Inner projections for Hooke's atom

Two electrons in ℝ³ have H = ½(p₁² + p₂² + r₁² + r₂²) + V in oscillator units, with V = 8/r at distance r. In atomic units that is ω = 1/64. E is the second level with relative angular momentum 0 (a singlet) and an unexcited centre of mass.

Bounds are rounded outwards (lower ones down, upper ones up). Gaps come from the printed numbers.

Write the state as f(r) times the free exp(−r²/4). On f, H = 3 + K + V, and means ⟨…⟩ have the weight r² exp(−r²/2). Here Krᵏ = k rᵏ − k(k + 1) rᵏ⁻², so Kr = −2/r + r, Kr² = −6 + 2r² and Kr³ = −12r + 3r³. Its levels are 0, 2, 4, 6, 8, … ⟨Krᵏ⟩ = 0 and ⟨r⟩ = μ = 2√(2/π) ≈ 1.595769 give ⟨r⁻¹⟩ = (1/2)μ, ⟨r²⟩ = 3, ⟨r³⟩ = 4μ, ⟨r⁴⟩ = 15, ⟨r⁵⟩ = 24μ, ⟨r⁶⟩ = 105 and ⟨r⁷⟩ = 192μ.

Schwarz's inequality gives V ≥ |g⟩⟨g|/⟨g²/V⟩ for any g. Choosing g = (K − ε)f makes this weaker repulsion solvable: it lifts as many of K's levels above ε as the quadratic form G = ⟨fg⟩ + ⟨g²/V⟩ has negative directions. Try f = 1 − (1/3)r², with Kf = 2 − (2/3)r² and 1/V = r/8:
⟨f²⟩ = ⟨1 − (2/3)r² + (1/9)r⁴⟩ = 1 − 2 + 5/3 = 2/3
⟨rf²⟩ = ⟨r − (2/3)r³ + (1/9)r⁵⟩ = μ − (8/3)μ + (8/3)μ = μ.
So G ≈ 0.19947(ε − 2)² − 0.66667(ε − 2), negative from 2.000 to 5.342. K's next level is 4, so this proves only E − 3 ≥ 4.

At ε = 5.932, two of three levels must be lifted:
f = 1 + 0.8173r − 1.251r² + 0.2744r³
g = −1.6346/r + 1.574 − 7.3237236r + 4.918932r² − 0.8045408r³
⟨fg⟩ ≈ −1.377
⟨g²/V⟩ ≈ 0.7801;
f = 1 + 1.804r − 5.879r² + 1.868r³
g = −3.608/r + 29.342 − 31.313328r + 23.116228r² − 5.476976r³
⟨fg⟩ ≈ −44.80346
⟨g²/V⟩ ≈ 44.80256.
G ≈ [[−0.5969, 3.95×10⁻⁶], [3.95×10⁻⁶, −0.00090]] is negative definite, so E − 3 ≥ 5.932. Bazley's projection on 2, 3, 4, 8 and 16 of K's eigenfunctions gives 4.163, 5.9424, 5.94365, 5.94388 and 5.94397.

Building f from the first n of 1, r, r², …, with Rayleigh–Ritz in the same, encloses E − 3. Gaps are relative to V's shift of this level, about 3.94.
n | lower | upper | gap | time
3 | 4.16 | 6.94 | 71% | 10 ms
4 | 5.93 | 6.07 | 3.6% | 20 ms
6 | 5.944134 | 5.944214 | 0.0020% | 20 ms
8 | 5.94417969640 | 5.94417969641 | 2.5×10⁻¹⁰% | 30 ms
So 8.94417969640 ≤ E ≤ 8.94417969641.